Quantum free energy of a sextic double well at T = 2

With ħ and Boltzmann's constant 1, H = p²/2 + V on the whole line, and V = x⁶ − 4x². Bound F = −T ln Z, where Z = tr e^(−H/T).

Bounds are rounded outwards (lower ones down, upper ones up), and the gaps between them come from the printed numbers, unless stated otherwise.

Take a Gaussian state centred at 0 with variances 2/5 in x and 7/3 in p. By Wick, ⟨x⁶⟩ = 24/25 and ⟨x²⟩ = 2/5, so ⟨H⟩ = 7/6 + 24/25 − 8/5 = 79/150. The variances' product is (n + ½)² = 14/15, and that Bose occupation n gives the entropy S = (n + 1)ln(n + 1) − n ln n ≈ 0.9167. Any state has ⟨H⟩ − TS ≥ F (Gibbs–Bogoliubov), so F ≤ −1.3067.

Oscillator states |n⟩ of frequency 7/3 have ⟨H⟩ ≈ 0.19679n³ + 0.29519n² − 0.15403n − 0.12621, whose lowest values are −0.126, 0.212, 2.321, 7.382, 16.575. By Peierls's inequality their Boltzmann factors sum to at most Z, so all those with n ≤ 39 together give F ≤ −1.6686.

From below, V = (11/16)x² − 125/32 + P with P = (x² + 5/2)(x² − 5/4)² ≥ 0. Dropping P lowers every level, and leaves a harmonic well with floor −125/32 and ω² = 11/8. The floor plus T ln(2 sinh(ω/2T)), about −3.9063 − 1.0393, gives F ≥ −4.9456.

Golden–Thompson, tr e^(A+B) ≤ tr e^A e^B, puts F above its classical value: Z ≤ √(T/2π) ∫e^(−V/T). The first factor is 0.5642, and interval arithmetic puts the integral at most 7.1241, so F ≥ −2.7823. Keeping ω²x²/2 with the kinetic energy, for ω = 3/2, Mehler's kernel gives Z ≤ √(ω/(2π sinh(ω/T))) ∫exp((κx² − V)/T) with κ = ω²/2 − Tω tanh(ω/2T) ≈ 0.04993. The first factor is 0.5388, and with κ unrounded the integral is at most 7.2826, so F ≥ −2.7342.

Jensen's inequality for paths about their centroid (Feynman–Hibbs) smears V with variance 1/(12T) = 1/24 into x⁶ + (5/8)x⁴ − (251/64)x² − 763/4608. The same formula then bounds Z from below, with an integral of at least 5.6516, so F ≤ −2.3191. Binding paths to their centroid with frequency ω = 9/2 (Feynman–Kleinert) cuts the variance to v = (T/ω²)(u coth u − 1) ≈ 0.038527, where u = ω/2T, and adds T ln(sinh u/u) − ω²v/2 ≈ 0.0153. The potential is then about x⁶ + 0.5779x⁴ − 3.933x² − 0.1380. Unrounded, it gives an integral of at least 5.6998, so F ≤ −2.3361.

Another split, picked for its gap in a larger basis, is V = (37/3)x² − 686/27 + P with P = (x² + 14/3)(x² − 7/3)². Now keep P, and let Π project on the harmonic well's lowest states. The levels of ΠHΠ bound F from above. Replacing P by the smaller PΠ(ΠPΠ)⁻¹ΠP (Bazley–Fox) bounds it from below, and changes only finitely many harmonic levels, so the rest sum exactly. Gaps are relative to the estimated mean energy above V's minimum, Δ ≈ 2.82.
states | F ≥ | F ≤ | gap/Δ | time
2 | −13.353 | 0.164 | 479% | <0.01 s
4 | −5.215 | −1.381 | 136% | <0.01 s
6 | −2.519 | −2.178 | 12% | <0.01 s
8 | −2.373 | −2.348 | 0.89% | <0.01 s
12 | −2.3653 | −2.3640 | 0.046% | <0.01 s
16 | −2.364947 | −2.364865 | 0.0029% | <0.01 s
24 | −2.3649225 | −2.3649217 | 2.8×10⁻⁵% | <0.01 s
With 8 states the first levels lie in [−0.977, −0.966], [−0.43, −0.40], [2.31, 2.37], [5.15, 5.25], [8.56, 9.21]. With the first split, 12 states would leave an unrounded gap of 12% of Δ. That split's harmonic bound beats the first row's lower bound.

These are the bounds on F over a range of temperatures, with each simple method's parameters chosen anew.
T | harmonic: F ≥ | classical: F ≥ | Mehler: F ≥ | 24 states | Gaussian: F ≤ | Peierls: F ≤ | Hibbs: F ≤ | Kleinert: F ≤
8 | −16.538 | −11.690 | −11.642 | [−11.526, −11.524] | −9.585 | −10.525 | −11.522 | −11.523
4 | −8.297 | −5.133 | −5.085 | [−4.883, −4.882] | −3.509 | −4.100 | −4.871 | −4.874
2 | −4.946 | −2.783 | −2.735 | [−2.365, −2.364] | −1.306 | −1.668 | −2.319 | −2.336
1 | −3.631 | −2.173 | −2.129 | [−1.453, −1.452] | −0.600 | −0.792 | −1.282 | −1.368
1/2 | −3.159 | −2.242 | −2.202 | [−1.117, −1.116] | −0.560 | −0.559 | −0.662 | −0.946